Delsarte–Yudin bounds for 125 particles on the sphere S³ with the exponential repulsion exp(−6r)

N = 125 classical particles lie on the unit sphere in ℝ⁴, and r is the chord between two. The energy E sums exp(−6r) over all 7750 pairs, and E₀ is its minimum.

Bounds are rounded outwards (lower ones down, upper ones up). Gaps come from the printed bounds, and shares of the gap are rounded so that they add up.

Write exp(−6r) as f(t), with t = x·y = 1 − r²/2. The zonal polynomials of S³ are P₁ = t, P₂ = (4t² − 1)/3, P₃ = 2t³ − t, P₄ = (16t⁴ − 12t² + 1)/5, P₅ = (16t⁵ − 16t³ + 3t)/3, P₆ = (64t⁶ − 80t⁴ + 24t² − 1)/7, P₇ = 16t⁷ − 24t⁵ + 10t³ − t, … By the addition theorem, each structure factor S_k = 1 + (2/125) Σ_pairs P_k(t) is a sum of squares. For h = Σ c_k P_k,
E = 7812.5 c₀ − 62.5 h(1) + Σ_pairs (f − h) + 62.5 Σ_(k≥1) c_k S_k,
so E₀ ≥ 7812.5 c₀ − 62.5 h(1) if h ≤ f and c₁, c₂, … ≥ 0.

Where should h touch f? The uniform moments are ⟨t^j⟩ = 0, 1/4, 0, 1/8, 0, 5/64, 0, 7/128, 0, … If S₁ to S_m vanished, a particle's 124 partners would have Σ t^j = 125⟨t^j⟩ − 1 = −1, 121/4, −1, 117/8, −1, 561/64, −1, 747/128, −1, … up to j = m. Rule m, the Gauss or Radau quadrature for these sums, puts w partners at each root t of a polynomial. As f's derivatives are nonnegative, its Hermite interpolant there is an h ≤ f. Each has c_k ≥ 0, and proves E₀ ≥ 62.5 Σ w f. The last column is the rule's own 1 + Σ w P_(m+1)(t), which no real configuration can make negative. The table skips some m, and its entries are calculated from the unrounded t and w.
m | polynomial | t (w) | f(t) | lower bound | S_(m+1)
1 | 124t + 1 | −0.008 (124) | 0.0001996 | 1.5 | −40
2 | (t + 1)(164t − 39) | −1 (24.63), 0.238 (99.37) | 6.144×10⁻⁶, 0.0006064 | 3.7 | −45
3 | 160t² + 4t − 39 | −0.506 (61.44), 0.481 (62.56) | 3.000×10⁻⁵, 0.002219 | 8.7 | −23
4 | (t + 1)(234t² − 70t − 39) | −1 (8.73), −0.285 (68.58), 0.584 (46.69) | 6.144×10⁻⁶, 6.642×10⁻⁵, 0.004209 | 12.5 | −25
6 | (t + 1)(336t³ − 102t² − 126t + 17) | −1 (4.03), −0.548 (40.35), 0.127 (54.48), 0.725 (25.14) | 6.144×10⁻⁶, 2.597×10⁻⁵, 0.0003609, 0.01165 | 19.60 | −16
7 | 304t⁴ + 32t³ − 216t² − 12t + 17 | −0.815 (16.55), −0.329 (43.64), 0.273 (44.65), 0.766 (19.16) | 1.086×10⁻⁵, 5.648×10⁻⁵, 0.0007197, 0.01643 | 21.84 | −10
9 | 1120t⁵ + 240t⁴ − 1024t³ − 144t² + 174t + 9 | −0.873 (9.61), −0.526 (29.12), −0.050 (39.77), 0.432 (31.86), 0.804 (13.64) | 9.044×10⁻⁶, 2.801×10⁻⁵, 0.0001672, 0.001668, 0.02331 | 23.673 | −5.5
10 | (t + 1)(10560t⁵ − 1040t⁴ − 8800t³ + 624t² + 1320t − 39) | −1 (1.2), −0.789 (14.58), −0.421 (30.62), 0.029 (36.61), 0.468 (28.35), 0.810 (12.64) | 6.144×10⁻⁶, 1.179×10⁻⁵, 4.048×10⁻⁵, 0.0002340, 0.002056, 0.02488 | 23.915 | −2.9
11 | 2176t⁶ + 1344t⁵ − 2160t⁴ − 1120t³ + 480t² + 168t − 13 | −0.925 (4.57), −0.701 (16.59), −0.353 (29.44), 0.067 (34.18), 0.481 (26.87), 0.812 (12.34) | 7.722×10⁻⁶, 1.562×10⁻⁵, 5.179×10⁻⁵, 0.0002755, 0.002219, 0.02533 | 23.971 | 4.2
At m = 12, the rule has a root outside (−1, 1). Rule 11 has S₁₃ = 9.8, S₁₄ = −3.4, S₁₅ = −4.6, S₁₆ = 2.7, S₁₇ = 0.18.

For an explicit h of degree 6, round the nodes to −1, −0.5, −0.5, 0.1, 0.1, 0.7, 0.7 (doubled where h is tangent). Calculated unrounded and shown to 6 decimals, f's divided differences are
order 0: 0.000006, 0.000031, 0.000031, 0.000319, 0.000319, 0.009585, 0.009585
order 1: 0.000049, 0.000106, 0.000481, 0.001427, 0.015443, 0.074243
order 2: 0.000114, 0.000624, 0.001577, 0.023359, 0.098001
order 3: 0.000464, 0.001589, 0.018151, 0.124403
order 4: 0.001023, 0.013802, 0.088543
order 5: 0.007517, 0.062284
order 6: 0.032216
h = 0.000006 + 0.000049(t + 1) + 0.000114(t + 1)(t + 0.5) + 0.000464(t + 1)(t + 0.5)² + 0.001023(t + 1)(t + 0.5)²(t − 0.1) + 0.007517(t + 1)(t + 0.5)²(t − 0.1)² + 0.032216(t + 1)(t + 0.5)²(t − 0.1)²(t − 0.7)
= 0.000165 + 0.001572t + 0.000607t² − 0.009878t³ + 0.001668t⁴ + 0.042955t⁵ + 0.032216t⁶
= 0.003042 + 0.010057 P₁ + 0.014984 P₂ + 0.016538 P₃ + 0.013105 P₄ + 0.008054 P₅ + 0.003524 P₆.
Here f − h = (t + 1)(t + 0.5)²(t − 0.1)²(t − 0.7)² f⁽⁷⁾(ξ)/5040 ≥ 0, h(1) = 0.069304 and E₀ ≥ 19.4.

Rule 11 violates S₁₄ ≥ 0. Linear programs go further, with h ≤ f proved in interval arithmetic.
degree | k > 11 held at S_k ≈ 0 | nearest shells t (w) with w ≥ 0.01, uncertified | lower bound | next S_k ≤ −0.002 (k ≤ 32) | seconds
14 | 14 | 0.072 (33.64), 0.483 (26.69), 0.813 (12.32) | 23.975 | S₁₅ = −7.2 | 0.07
15 | 14, 15 | 0.107 (28.98), 0.488 (25.81), 0.813 (12.23) | 23.988 | S₁₆ = −5.2 | 0.07
16 | 14, 15, 16 | 0.173 (20.03), 0.496 (24.43), 0.814 (12.13) | 23.999 | S₁₇ = −4.8 | 0.08
17 | 14, 15, 16, 17 | 0.268 (13.99), 0.508 (21.92), 0.814 (12.01) | 24.0113 | S₁₈ = −2.8 | 0.06
32 | 14, 15, 16, 17, 18, 19, 22, 23, 27, 28, 29 | 0.347 (13.41), 0.523 (18.28), 0.815 (11.92) | 24.0190 | – | 0.1

The best of 1000 numerical descents has, numerically, 64 kinds of site, with t from −1 to 0.870. Its verified energy gives 24.0190 ≤ E₀ ≤ 24.1020. Random positions average 43.65, so the correlation energy (the amount that the upper bound saves) is 19.55. Relative to the correlation energy, the gap is 116% at degree 1, 104% at 2, 79% at 3, 59% at 4, 23% at 6, 12% at 7, 2.2% at 9, 0.96% at 10, 0.67% at 11, 0.65% at 14, 0.58% at 15, 0.53% at 16, 0.46% at 17 and 0.42% at 32.

Of the remaining gap of 0.0830, Σ (f − h) supplies 47.5% (all shares are uncertified, and from unrounded values). Here the trial's pairs are assigned to the relaxed optimum's nearest shell in t, for the first 7 of 12:
r | partners, relaxed | partners, trial | share of gap
0.609 | 11.9 | 12.18 | 44.0%
0.977 | 18.3 | 19.39 | 3.1%
1.143 | 13.4 | 12.91 | 0.2%
1.367 | 17.5 | 11.36 | under 0.1%
1.430 | 13.5 | 19.39 | under 0.1%
1.580 | 10.9 | 12.22 | under 0.1%
1.693 | 15.4 | 10.03 | under 0.1%
The S_k supply 52.5%, with 17.4% from those that the next table leaves out. Forbidding P_k at degree 32 adds the last column to the relative gap. A 0 means zero within the solvers' tolerance.
k | c_k | relaxed S_k | trial S_k | share of gap | loss
1 | 0.0147 | 0 | 1.1×10⁻⁵ | under 0.1% | 121%
2 | 0.0244 | 0 | 0.00058 | 1.1% | 110%
9 | 0.00438 | 0 | 0.012 | 4.0% | 4.5%
10 | 0.00181 | 0 | 0.12 | 16.3% | 0.97%
11 | 0.000467 | 0 | 0.29 | 10.4% | 0.12%
12 | 0 | 7.4 | 7.1 | 0% | 0
13 | 0 | 2.0 | 1.4 | 0% | 0
14 | 0.000150 | 0 | 0.29 | 3.3% | 0.11%

No slack term can exceed the gap, so a ground state has every r ≥ 0.26 (by interval bounds on the last f − h; the trial's least is 0.509) and S₁ ≤ 0.0830/(62.5c₁) ≤ 0.091, or |Σx| ≤ 3.4.